H₄³⁺ as a T, lowest π state: a two-sided bound from Temple's inequality, with the next level bounded by Sturmians

An electron moves around these fixed nuclei, with positions (x, y, z) in bohr:
  1: charge 1 at (−0.3, 0, 0)
  2: charge 1 at (0.9, 0, 0)
  3: charge 1 at (−0.3, 1.2, 0)
  4: charge 1 at (−0.3, −1.2, 0)
E is the lowest level that is odd in z. In atomic units, without the constant repulsion between the nuclei, H = −∇²/2 + V, where V is the sum over the nuclei of −(charge)/(distance from the nucleus). The lowest such state is χ = z times a positive function, as it has no nodes beyond those that its symmetry forces. Since ∇²χ = 0, ∇²(χf) = χΔf, where Δf = ∇²f + 2∇χ·∇f/χ.
A variational calculation with many Gaussians gives E ≈ −1.4018 (computed). It guides the search, but the proof does not rely on it. The task is to bound E from both sides, without a basis set. Proved bounds are rounded outwards at each step, and the window comes from the printed bounds.

Let E₁ be the next level among states that are odd in z and even in y, as the lowest one is. On these states (H − E)(H − E₁) ≥ 0, as no level lies between. For a trial state with mean ⟨H⟩ < E₁ and variance σ² = ⟨H²⟩ − ⟨H⟩², that gives
  ⟨H⟩ − σ²/(E₁ − ⟨H⟩) ≤ E ≤ ⟨H⟩ (Temple's inequality).
E₁ may be replaced by a proved lower bound that is still above ⟨H⟩, but not by a variational estimate, which is too high. So first bound E₁ from below.

Let T = (k² − ∇²)/2. By the Birman–Schwinger principle, H has as many levels below −k²/2 as −kT⁻¹V has eigenvalues above k. For one nucleus of charge Z, that operator's eigenvalues are Z/n, and its eigenfunctions are the Sturmians of shell n, which are hydrogen-like orbitals that all have the exponent k. Keep the shells n ≤ N on each nucleus, and raise its other eigenvalues to Z/(N + 1). In the inner product ⟨f|T|g⟩, that gives
  −kT⁻¹V ≤ C + F,
where the number C is the sum of Z/(N + 1) over the nuclei, and F is the sum of Z(1/n − 1/(N + 1)) times the projection on each shell that is kept. F has finite rank, so its eigenvalues are those of a small matrix of the Sturmians' overlaps. These are polynomials times exponentials, such as (1 + kR) exp(−kR) for two 1s Sturmians a distance R apart. If C plus F's second largest eigenvalue on these states is at most k, then E₁ ≥ −k²/2. Each step tries one more shell on each group of nuclei, up to N = 3, and keeps the best if it gains enough. Here are the smallest such k, rounded up, as shells are added, where N is listed for the groups of nuclei {1}, {2} and {3, 4}:
  N | size of the matrix | C | k | F's two largest eigenvalues | −k²/2, rounded down
  2, 2, 2 | 3 | 1.333 | 1.41 | 0.442, 0.076 | −1.00
  3, 2, 2 | 5 | 1.250 | 1.39 | 0.526, 0.137 | −0.97
  2, 3, 2 | 5 | 1.250 | 1.4 | 0.521, 0.149 | −0.98
  2, 2, 3 | 6 | 1.167 | 1.33 | 0.602, 0.161 | −0.89 (kept)
  3, 2, 3 | 8 | 1.083 | 1.33 | 0.684, 0.237 | −0.89
  2, 3, 3 | 8 | 1.083 | 1.31 | 0.686, 0.221 | −0.86 (kept)
One more step, not shown, raises the bound by less than 5% of its distance from the computed E, so it is not kept. At k = 1.31, the condition was verified in interval arithmetic, which proves E₁ ≥ −0.86.

Terms that are alike share a coefficient, and are written as sums:
  Σ is over all the nuclei
  Σ_A is over nucleus 1
  Σ_B is over nucleus 2
  Σ_C is over nuclei 3 and 4
  Σ_K is over the pair (1, 2), 1.2 apart
  Σ_L is over the pairs (1, 3) and (1, 4), 1.2 apart
  Σ_M is over the pairs (2, 3) and (2, 4), 1.7 apart
  Σ_T is over the triples (1, 2, 3) and (1, 2, 4)
Inside a sum, a, b and d are the electron's distances from the first, second and third nucleus. So |∇a| = 1 and Δa = 4/a, and c = ∇a·∇b is the cosine of the angle between the directions to the two nuclei. Also r² = x² + y² + z².

Now take ψ = χP, with P a combination of Slater-like functions, so that Hψ = χ(VP − ΔP/2). The variance is the mean square of Hψ/ψ − ⟨H⟩, the deviation of the local energy. The tables of regions show where that is large, but do not steer the search. Each round scans a fixed list of functions, with exponents and constants sized from the variational calculation, skipping any that are nearly combinations of those in use. Of the candidates that do not raise ⟨H⟩ too far, it keeps the one that gives the least σ². The others shown are sampled afterwards, favouring a low σ² or ⟨H⟩ but leaving out near-ties with the one kept. These rounds are only computed, and the last state is then treated rigorously.

Using the computed E, draw an exponent at random near 0.9√(−2E), and round it. Start with equal orbitals on all the nuclei, P = Σ(exp(−1.6a)).
Then ⟨H⟩ ≈ −1.36 and σ² ≈ 0.17. Temple's correction is about 0.17/0.50 ≈ 0.34.

Round 1. The variance comes from these regions:
  region | probability | share of σ² | mean deviation there
  within 0.5 of nucleus 1 | 1% | 7% | 0.9
  within 0.5 of nucleus 2 | under 0.5% | 14% | 1.8
  within 0.5 of nucleus 3 or 4 | 1% | 35% | 2.2
  in between | 95% | 44% | −0.03
  over 3 from every nucleus | 3% | under 0.5% | −0.08
Some of the candidates have these Laplacians:
  f = Σ_K(b² exp(−1.6a)), Δf = Σ_K((10 − 6.4b²/a + 2.56b² − 6.4bc) exp(−1.6a)).
  f = Σ_M((a + b) exp(−0.8a − 0.8b)), Δf = Σ_M((4/a − 3.2(a + b)/a + 4/b − 3.2(a + b)/b − 3.2(1 + c) + 1.28(1 + c)(a + b)) exp(−0.8a − 0.8b)).
  f = Σ_L(exp(−0.8a − 1.6b)), Δf = Σ_L((−3.2/a − 6.4/b + 3.2 + 2.56c) exp(−0.8a − 1.6b)).
  f = Σ_M(exp(−1.5a − 1.5b)), Δf = Σ_M((−6/a − 6/b + 4.5 + 4.5c) exp(−1.5a − 1.5b)).
  f = Σ_C(a² exp(−1.6a)), Δf = Σ_C((10 − 12.8a + 2.56a²) exp(−1.6a)).
With the coefficients that minimize σ² for each of the 90 candidates, the results include:
  function | its coefficient | ⟨H⟩ | σ²
  Σ_K(b² exp(−1.6a)) | 0.43 | −1.345 | 0.102
  Σ_M((a + b) exp(−0.8a − 0.8b)) | 1.0 | −1.364 | 0.0465
  Σ_L(exp(−0.8a − 1.6b)) | −1.1 | −1.371 | 0.130
  Σ_T(exp(−0.54a − 0.54b − 0.54d)) | 22 | −1.394 | 0.0153
  Σ_M(exp(−1.5a − 1.5b)) | −1.6 | −1.367 | 0.154
  Σ_C(a² exp(−1.6a)) | 0.38 | −1.335 | 0.0722
Keep Σ_T(exp(−0.54a − 0.54b − 0.54d)). Rounded, P = Σ(exp(−1.6a)) + 20 Σ_T(exp(−0.54a − 0.54b − 0.54d)).
Then ⟨H⟩ ≈ −1.394 and σ² ≈ 0.015. Temple's correction is about 0.015/0.53 ≈ 0.028.

Round 2. The variance comes from these regions:
  region | probability | share of σ² | mean deviation there
  within 0.5 of nucleus 1 | 1% | 11% | 0.42
  within 0.5 of nucleus 2 | under 0.5% | 11% | 0.6
  within 0.5 of nucleus 3 or 4 | under 0.5% | 2% | 0.22
  in between | 96% | 75% | −0.01
  over 3 from every nucleus | 3% | 1% | −0.06
Some of the candidates have these Laplacians:
  f = Σ_A(a exp(−1.6a)), Δf = Σ_A((4/a − 9.6 + 2.56a) exp(−1.6a)).
  f = Σ_L(exp(−1.28a − 0.32b)), Δf = Σ_L((−5.12/a − 1.28/b + 0.1024(17 + 8c)) exp(−1.28a − 0.32b)).
  f = Σ_L(exp(−1.5a − 1.5b)), Δf = Σ_L((−6/a − 6/b + 4.5 + 4.5c) exp(−1.5a − 1.5b)).
  f = exp(−1.6√(10 + r²)), Δf = (2.56r²/(10 + r²) + 1.6r²/((10 + r²)√(10 + r²)) − 8/√(10 + r²)) exp(−1.6√(10 + r²)).
With the coefficients that minimize σ² for each of the 89 candidates, the results include:
  function | its coefficient | ⟨H⟩ | σ²
  Σ_A(a exp(−1.6a)) | 3.3 | −1.4010 | 0.00354
  Σ_L(exp(−1.28a − 0.32b)) | no gain (meaning under about 1%)
  Σ_L(exp(−1.5a − 1.5b)) | −2.9 | −1.3955 | 0.0127
  Σ_T((a + b + d) exp(−0.54a − 0.54b − 0.54d)) | 1.3 | −1.3991 | 0.00318
  exp(−1.6√(10 + r²)) | 130 | −1.3986 | 0.00520
Keep Σ_T((a + b + d) exp(−0.54a − 0.54b − 0.54d)). Rounded, P = Σ(exp(−1.6a)) + 16 Σ_T(exp(−0.54a − 0.54b − 0.54d)) + 1.3 Σ_T((a + b + d) exp(−0.54a − 0.54b − 0.54d)).
Then ⟨H⟩ ≈ −1.3991 and σ² ≈ 0.0032. Temple's correction is about 0.0032/0.54 ≈ 0.0059.

Round 3. The variance comes from these regions:
  region | probability | share of σ² | mean deviation there
  within 0.5 of nucleus 1 | 1% | 2% | 0.04
  within 0.5 of nucleus 2 | under 0.5% | 9% | 0.25
  within 0.5 of nucleus 3 or 4 | under 0.5% | 1% | −0.05
  in between | 95% | 81% | within ±0.005
  over 3 from every nucleus | 4% | 7% | 0.07
Some of the candidates have these Laplacians:
  f = Σ_K((b − a) exp(−1.6b)), Δf = Σ_K((−4/a + 4/b − 9.6 + 6.4a/b − 2.56a + 2.56b + 3.2c) exp(−1.6b)).
  f = Σ_L(b exp(−1.6a)), Δf = Σ_L((4/b − 6.4b/a + 2.56b − 3.2c) exp(−1.6a)).
  f = Σ_L(exp(−0.8a − 0.8b)), Δf = Σ_L((−3.2/a − 3.2/b + 1.28(1 + c)) exp(−0.8a − 0.8b)).
  f = Σ_B(a exp(−4a)), Δf = Σ_B((4/a − 24 + 16a) exp(−4a)).
With the coefficients that minimize σ² for each of the 88 candidates, the results include:
  function | its coefficient | ⟨H⟩ | σ²
  Σ_M((a + b) exp(−0.8a − 0.8b)) | −2.4 | −1.4010 | 0.00167
  Σ_K((b − a) exp(−1.6b)) | 0.40 | −1.3996 | 0.00283
  Σ_L(b exp(−1.6a)) | 0.20 | −1.3994 | 0.00308
  Σ_L(exp(−0.8a − 0.8b)) | 6.5 | −1.4008 | 0.00143
  Σ_B(a exp(−4a)) | −2.8 | −1.3995 | 0.00281
Keep Σ_L(exp(−0.8a − 0.8b)). Rounded, P = Σ(exp(−1.6a)) + 30 Σ_T(exp(−0.54a − 0.54b − 0.54d)) + 2.5 Σ_T((a + b + d) exp(−0.54a − 0.54b − 0.54d)) + 6 Σ_L(exp(−0.8a − 0.8b)).
Then ⟨H⟩ ≈ −1.4008 and σ² ≈ 0.0015. Temple's correction is about 0.0015/0.54 ≈ 0.0028.

Round 4. The variance comes from these regions:
  region | probability | share of σ² | mean deviation there
  within 0.5 of nucleus 1 | 1% | 15% | 0.16
  within 0.5 of nucleus 2 | under 0.5% | 1% | within ±0.005
  over 3 from every nucleus | 4% | 13% | 0.07
  elsewhere | 95% | 71% | −0.004
Some of the candidates have these Laplacians:
  f = Σ_A(exp(−1.6a)/(2 + a)), Δf = Σ_A((−6.4/(a(2 + a)) + 2.56/(2 + a) − 4/(a(2 + a)²) + 3.2/(2 + a)² + 2/(2 + a)³) exp(−1.6a)).
  f = Σ_M(ab exp(−0.8a − 0.8b)), Δf = Σ_M((4a/b + 4b/a − 1.6a(3 + c) − 1.6b(3 + c) + 2c + 1.28ab(1 + c)) exp(−0.8a − 0.8b)).
  f = Σ_A(exp(−3a)), Δf = Σ_A((9 − 12/a) exp(−3a)).
  f = Σ_K(exp(−1.5a − 1.5b)), Δf = Σ_K((−6/a − 6/b + 4.5 + 4.5c) exp(−1.5a − 1.5b)).
With the coefficients that minimize σ² for each of the 87 candidates, the results include:
  function | its coefficient | ⟨H⟩ | σ²
  exp(−1.6√(10 + r²)) | −480 | −1.40120 | 7.11×10⁻⁴
  Σ_A(exp(−1.6a)/(2 + a)) | −4.0 | −1.40098 | 0.00117
  Σ_M(ab exp(−0.8a − 0.8b)) | −4.1 | −1.40166 | 3.63×10⁻⁴
  Σ_A(exp(−3a)) | −1.7 | −1.40106 | 0.00106
  Σ_K(exp(−1.5a − 1.5b)) | −6.5 | −1.40105 | 0.00101
Keep Σ_M(ab exp(−0.8a − 0.8b)). Rounded, P = Σ(exp(−1.6a)) + 70 Σ_T(exp(−0.54a − 0.54b − 0.54d)) + 11 Σ_T((a + b + d) exp(−0.54a − 0.54b − 0.54d)) + 20 Σ_L(exp(−0.8a − 0.8b)) − 4 Σ_M(ab exp(−0.8a − 0.8b)).
Then ⟨H⟩ ≈ −1.40164 and σ² ≈ 3.7×10⁻⁴. Temple's correction is about 3.7×10⁻⁴/0.54 ≈ 6.9×10⁻⁴.
One more round finds a smaller σ², but it is below the search's preset floor on σ², so that state is not kept, and the search stops.

For the last state kept, integration with interval arithmetic on boxes, with separate bounds at the nuclei and far away, gives −1.401701 ≤ ⟨H⟩ ≤ −1.401584 and σ² ≤ 3.70×10⁻⁴. Temple's correction is at most 3.70×10⁻⁴/0.541 ≤ 6.84×10⁻⁴, which proves −1.402385 ≤ E ≤ −1.401584, a window of 8.0×10⁻⁴.